Proving the ground-state spin of a tetrahedral d⁶ complex as the crystal field varies

The cluster has eight orbitals and 12 electrons, with model parameters in eV:
- ion A: orbitals xz, yz, xy, z² and x²−y² at ε = −19.2, with xz, yz and xy raised by 0.5; U = 5, J = 0.8
- ligand L: orbitals xz, yz and xy at ε = 0; no interaction
Each atom has Σ εᵢnᵢ + U Σ nᵢ↑nᵢ↓, plus Kanamori's (U − 5J/2)nᵢnⱼ − 2J Sᵢ·Sⱼ + J(c†ᵢ↑c†ᵢ↓cⱼ↓cⱼ↑ + h.c.) for each pair of its orbitals. The hopping −t Σσ (c†ᵢσ cⱼσ + h.c.) has t = 1 for A(xz)–L(xz), A(yz)–L(yz) and A(xy)–L(xy). Ligand orbitals are named after the d orbitals whose symmetry they share.

Let H(λ) be this Hamiltonian with λ eV added to the levels of A(xz), A(yz) and A(xy). E(S) is the finite model's lowest energy with 12 electrons and total spin S. Which spin is lowest at each point of 1.5 ≤ λ ≤ 4?

Lower bounds are rounded down (after a tiny safety margin that can shift even round values), intervals where the spin is proved are rounded inwards, and those that contain a crossing outwards. Percentages come from the printed intervals.

Values on a grid prove nothing in between, but each E is a minimum of functions linear in λ, and so is concave. It therefore lies above the chord through any two lower bounds, between their points, and below the straight line ⟨H(λ)⟩ of any one trial state, whose slope is that state's occupation of the raised orbitals. The lower bounds below come from verified Cholesky factorizations (the numbers of multiplets are 378 for S = 1 and 70 for S = 2; 0.2 s in all), and the lines from the lowest state at each point, rounded upwards.

λ | E(1) ≥ | line above E(1) | E(2) ≥ | line above E(2) | other spins ≥
1.5 | −64.4974 | −68.3343 + 2.5581λ | −65.2923 | −70.0113 + 3.1461λ | −63.0151
2.6 | −61.7964 | −67.9392 + 2.3627λ | −61.8600 | −69.9167 + 3.0988λ | −60.3001
2.685 | −61.5961 | −67.9065 + 2.3503λ | −61.5967 | −69.9095 + 3.0961λ | −60.0984
4 | −58.6086 | −67.4401 + 2.208λ | −57.5480 | −69.8064 + 3.0647λ | −57.0878

The lines above E(2) from λ = 1.5 and 2.6 meet at λ ≈ 2.000, at a height of −63.7191. The nearest rival chord, under E(1), is at −63.2697 there and clears both ends too, so S = 2 on that whole interval. Between λ = 4 and 2.685, the chord under E(2) minus the line −67.4401 + 2.208λ above E(1) goes from 1.0601 to −0.08508, which gives S = 1 from 4 down to 2.783. The points were chosen one at a time, each near the middle of a long stretch that was still open. Using every interval's chords and the lines from its two ends, they decide this much:

point added | proved | share of the range left open
1.5 and 4 | S = 2 on (1.5, 2.5); S = 1 on (2.81, 4) | 12%
2.6 | S = 2 on (1.5, 2.677); S = 1 on (2.689, 4) | 0.48%
2.685 | S = 2 on (1.5, 2.6854); S = 1 on (2.6861, 4) | 0.028%

The quintet and the triplet cross somewhere in 2.6854 ≤ λ ≤ 2.6861. At λ = 2.685 their lines' slopes are 3.0961 and 2.3503, so raising λ favours the triplet.